Is there a gap in a chain of 4 species with biased exchange?

Each site of an infinite chain has the states |0⟩, |1⟩, |2⟩, |3⟩, and H = Σhᵢ, where hᵢ acts on 2 consecutive sites as P₁ + P₂ + P₃ + P₄ + P₅ + P₆, with orthogonal projectors on
P₁: |01⟩ − 4|10⟩
P₂: |02⟩ − 2|20⟩
P₃: |03⟩ − 3|30⟩
P₄: |12⟩ − 3|21⟩
P₅: 2|13⟩ − 3|31⟩
P₆: |23⟩ − 4|32⟩
Bound Δ, the infimum of the positive spectrum over all finite defects and domain walls between zero-energy states.

All bounds are rounded outwards (lower ones down, upper ones up). The factor after “at least” comes from the printed bounds, and is rounded down.

The moves conserve the counts N(1), N(2) and N(3). Up to period 3, the repeating patterns on which no term acts are 0, 1, 2 and 3.

Upper bounds. H maps a finite defect in such patterns only to other shapes and positions of it, and any positive level among these is at least Δ (z is the Bloch phase per step, tried at ±1). A search of hundreds of defects for low levels gave these examples:
- …000 1 000… only hops, in steps of 1. On it 17H = 17 − 4z − 4z⁻¹. At z = 1 this is 9/17.
- …000 2 000… only hops, in steps of 1. On it 5H = 5 − 2z − 2z⁻¹. At z = 1 this is 1/5.
- …111 3 111… only hops, in steps of 1. On it 13H = 13 − 6z − 6z⁻¹. At z = 1 this is 1/13.

On 3 sites, h₁+h₂ splits the strings on which it acts into connected classes. Those with the lowest nonzero levels are:
002 020 200 (and 1 more with this spectrum): [[1,−2,0], [−2,5,−2], [0,−2,4]]/5, eigenvalues 0, 3/5, 7/5
003 030 300 (and 3 more with this spectrum): [[1,−3,0], [−3,10,−3], [0,−3,9]]/10, eigenvalues 0, 7/10, 13/10
012 021 102 120 201 210: [[27,−51,−40,0,0,0], [−51,187,0,0,−68,0], [−40,0,194,−68,0,0], [0,0,−68,153,0,−51], [0,−68,0,0,146,−40], [0,0,0,−51,−40,313]]/170, characteristic polynomial x(x − 2)(425x² − 850x + 351)², eigenvalues 0, (85 − √1258)/85 (×2), (85 + √1258)/85 (×2), 2
113 131 311 (and 1 more with this spectrum): [[4,−6,0], [−6,13,−6], [0,−6,9]]/13, eigenvalues 0, 7/13, 19/13
123 132 213 231 312 321: [[351,−520,−663,0,0,0], [−520,2760,0,0,−1020,0], [−663,0,2669,−1020,0,0], [0,0,−1020,1660,0,−520], [0,−1020,0,0,1751,−663], [0,0,0,−520,−663,4069]]/2210, characteristic polynomial x(x − 2)(34x² − 68x + 25)², eigenvalues 0, (34 − 3√34)/34 (×2), (34 + 3√34)/34 (×2), 2

Lower bounds. Let εₘ be the least nonzero level of m consecutive terms with open ends. Terms more than 1 apart commute, so their products are ≥ 0, and ‖h‖ ≤ 1. Squaring the block and adding its translates, as Knabe did, then gives Δ ≥ (mεₘ − 1)/(m − 1), which no length below makes positive. Gosset and Mozgunov's weights j(m + 1 − j) on the terms give (35/32)(ε₅ − 1/7) at m = 5. A semidefinite program also finds a γ for which H² − γH splits into positive m-term pieces and positive distant products, so Δ ≥ γ.
m | largest matrix | εₘ ≥ | in the class of | Gosset–Mozgunov | unknowns in the program | γ | seconds
2 | 6 | 0.4855 | 123 | none | 6 | 0.0769230 | 0.06
3 | 24 | 0.3052 | 1123 | 0.00722 | – | not run | 0.03
4 | 60 | 0.2236 | 11123 | 0.0280 | – | not run | 0.08
5 | 180 | 0.1798 | 111123 | 0.0404 | – | not run | 0.3

A short certificate, checked exactly, is M = {h₁,h₂} + ΣᵢΣ_P aᵢ(P) Pᵢ ≥ 0, where h = ΣP:
projector | a₁, a₂ | 1 − Σa
P₁ | 2/3, 10/39 | 1/13
P₂, P₄ | 3/5, 21/65 | 1/13
P₃ | 1/2, 11/26 | 1/13
P₅ | 6/13, 6/13 | 1/13
P₆ | 1/4, 35/52 | 1/13
The anticommutators have total weight 1 at distance 1, as in H², and farther terms commute and have products ≥ 0. So the translates of M add up to at most H² − (1/13)H, and Δ ≥ 1/13. On each class of connected states on which a term acts, M is
001 010 100 (and 1 more with this spectrum): [[170,−836,624], [−836,4410,−4264], [624,−4264,7072]]/11271, eigenvalues 0, 0.119, 0.914
002 020 200 (and 1 more with this spectrum): [[21,−68,52], [−68,227,−182], [52,−182,156]]/325, characteristic polynomial x(8125x² − 10100x + 231), eigenvalues 0, 0.0233, 1.22
003 030 300 (and 1 more with this spectrum): [[55,−204,117], [−204,794,−546], [117,−546,585]]/1300, characteristic polynomial x(65000x² − 71700x + 7189), eigenvalues 0, 0.112, 0.992
012 021 102 120 201 210: eigenvalues 0, 0.0128, 0.0223, 1.26, 1.31, …
013 031 103 130 301 310: eigenvalues 0, 0.125, 0.156, 0.973, 1.06, …
023 032 203 230 302 320: eigenvalues 0, 0.136, 0.183, 1.03, 1.11, …
112 121 211 (and 1 more with this spectrum): [[42,−165,117], [−165,690,−585], [117,−585,702]]/1300, characteristic polynomial x(26000x² − 28680x + 2457), eigenvalues 0, 0.0936, 1.01
113 131 311 (and 1 more with this spectrum): [[24,−60,36], [−60,150,−90], [36,−90,54]]/169, eigenvalues 0 (×2), 228/169
123 132 213 231 312 321: eigenvalues 0, 0.00115, 0.00946, 1.56, 1.60, …
223 232 322 (and 1 more with this spectrum): [[595,−2588,832], [−2588,11405,−4212], [832,−4212,3536]]/15028, eigenvalues 0, 0.116, 0.918

The certificate meets the last defect's level, so Δ = 1/13 exactly. The level ε₅ exceeds Δ by a factor of at least 2.3.